Pairing of 9 active nucleons in orbits of a spherical Nilsson potential: quasi-spin bounds

Above a frozen core, the model keeps five levels (1d3/2, 2s1/2, 0h9/2, 0i13/2, 1f7/2) at ε = 0, 0.3, 4.3, 5.1, 5.2 MeV, with room for 2, 1, 5, 7, 4 time-reversed pairs. Of the 9 nucleons, one in 0h9/2 stays unpaired (seniority 1), and its fixed energy 4.3 is left out. With p_j pairs in level j, and S₊ = Σ S_j₊ creating a pair in any state,
H = 0.6 p₂ + 8.6 p₃ + 10.2 p₄ + 10.4 p₅ − G S₊S₋, G = 1.5 MeV.
Bound the lowest energy E in this sector.

Bounds are rounded outwards (lower ones down, upper ones up), and the terms that go into them to the safe side. Gaps come from the printed numbers, unless stated otherwise.

Blocking leaves Ω = 2, 1, 4, 7, 4 places for 4 pairs. The levels are quasi-spins 1, 1/2, 2, 7/2, 2, with S_j₊S_j₋ = p_j(Ω_j − p_j + 1). The Fermi sea p = (2, 1, 1, 0, 0) gives E ≤ 9.2 − 1.5·(2·1 + 1·1 + 1·4) = −1.3. The total quasi-spin is ≤ 9, so its Casimir gives S₊S₋ ≤ 4·15 = 60 and E ≥ 9.2 − 1.5·60 = −80.8. The state φ that attains 60 fills each level to 2/9, and has energy (2/9)·148 − 90 ≤ −57.1.

Pair vibrations (RPA). Close the lowest two levels, with three pairs and energy 0.6. Let b = S_j₋/√Ω_j above and S_j₊/√Ω_j below. Then b†b is at most the number of excitations and [b, b†] ≤ 1, so Bogoliubov's sum of squares for true bosons, if stable, still bounds H from below. Give the bosons the coupling 0.29, and bound the other 1.21 of G by the Casimir. The modes solve
2/z + 1/(z − 0.6) + 4/(8.6 − z) + 7/(10.2 − z) + 4/(10.4 − z) = 1/0.29.
At z = 4.11 the left side is at most 0.4867 + 0.2850 + 0.8909 + 1.1495 + 0.6360 < 1/0.29, so this chemical potential is stable, and the roots below that are ≤ 0.35 and 2.36. Their shifts from the closed levels give the zero-point energy, and the extra pair counts at the chemical potential, so E ≥ 0.6 + 4.11 − (0.35 − 0) − (2.36 − 0.6) − 1.21·60 ≥ −70.0.

Schur complement. The state φ draws 4 of 18 places without replacement, so its energy variance is (4·14/17)·[1457.12/18 − (148/18)²] ≤ 43.97. Orthogonal to φ the quasi-spin is ≤ 8, so S₊S₋ ≤ 3·14 and H ≥ 9.2 − 1.5·42 = −53.8. With φ's energy rounded down, the lower root of (−57.12 − E)(−53.8 − E) = 43.97 gives E ≥ −62.30.

Barta. No off-diagonal element of H is positive, so E is at least the least local energy Hψ/ψ of any ψ > 0. With the amplitude Π x_j^p_j on each placement of the 4 pairs, Hψ/ψ = Σ 2ε_j p_j − G[4 + (Σ p_j/x_j)(Σ (Ω_j − p_j) x_j)]. For x = 1, 0.9978, 0.7054, 0.6672, 0.6627, the five lowest of the 50 fillings p and the highest are
(0, 0, 0, 0, 4): 41.6 − 1.5·(4 + 6.03592·10.4898) ≥ −59.374
(0, 0, 0, 1, 3): 41.4 − 1.5·(4 + 6.02574·10.4853) ≥ −59.373
(0, 0, 0, 2, 2): 41.2 − 1.5·(4 + 6.01556·10.4808) ≥ −59.372
(0, 0, 4, 0, 0): 34.4 − 1.5·(4 + 5.67055·10.319) ≥ −59.372
(0, 0, 0, 3, 1): 41 − 1.5·(4 + 6.00539·10.4763) ≥ −59.372
(0, 1, 0, 0, 3): 31.8 − 1.5·(4 + 5.52915·10.1547) ≥ −58.421
So E ≥ −59.374.

Two-level pieces. Write H as a sum of four pieces, each with one step of the spectrum and a share of G, so that E is at least the sum of their minima. With q pairs above level k, a piece is tridiagonal in q, for two quasi-spins that Perron–Frobenius makes maximal.
k | piece | quasi-spins | q | lowest ≥
1 | 0.6 q − 0.075 S₊S₋ | 1, 8 | 2 to 4 | −2.473
2 | 8 q − 1.125 S₊S₋ | 3/2, 15/2 | 1 to 4 | −42.520
3 | 1.6 q − 0.27 S₊S₋ | 7/2, 11/2 | 0 to 4 | −12.717
4 | 0.2 q − 0.03 S₊S₋ | 7, 2 | 0 to 4 | −1.660
Piece 1 has diagonal (−1.2, −1.5, −1.5) and off-diagonal −0.075·(√84, √104). Shifted by 2.473, its pivots are 1.27, 0.602, 0.00096 > 0.
Piece 2 has diagonal (−12.25, −20, −23.25, −22) and off-diagonal −1.125·(√84, √156, 12). Shifted by 42.520, its pivots are 30.3, 19.0, 8.88, 0.0029 > 0.
Piece 3 has diagonal (−4.32, −5.42, −5.44, −4.38, −2.24) and off-diagonal −0.27·(√176, √300, 18, √224). Shifted by 12.717, its pivots are 8.40, 5.77, 3.49, 1.56, 0.020 > 0.
Summing all four, E ≥ −59.370.

The projected BCS state (S₁₊ + 0.97 S₂₊ + 0.71 S₃₊ + 0.67 S₄₊ + 0.66 S₅₊)⁴|blocked⟩/4! has a squared norm of about 262, the t⁴ coefficient of (1 + t)² (1 + 0.9409 t) (1 + 0.5041 t)⁴ (1 + 0.4489 t)⁷ (1 + 0.4356 t)⁴. It has ⟨p⟩ ≈ 0.717, 0.344, 0.847, 1.34, 0.748 and, from unrounded values, Σ 2ε_j⟨p_j⟩ ≤ 28.9796 and ⟨S₊S₋⟩ ≥ 58.63168, so E ≤ 28.9796 − 1.5·58.63168 ≤ −58.967. Barta's least and greatest local energies Hψ/ψ for a converged ψ > 0 (50 components, 20 ms) give −58.970 ≤ E ≤ −58.969, with ⟨p⟩ ≈ 0.719, 0.347, 0.842, 1.34, 0.755. That upper bound is a gain of 57.669 MeV on the sea, of which this projected state misses 0.0035%.

The column G = 1.5 gives the gap from each lower bound above to −58.969, as a share of that gain. The other two use their own gains, and retuned, unrounded bounds.
method | G = 0.375 | G = 1.5 | G = 6 | time
Casimir | 266% | 38% | 7.9% | <1 ms
bosons | 67% | 19% | 4.2% | 0.1 s
Schur | 184% | 5.8% | 0.033% | <1 ms
Barta | 23% | 0.70% | 0.024% | 30 ms
two-level pieces | 22% | 0.70% | 0.031% | 80 ms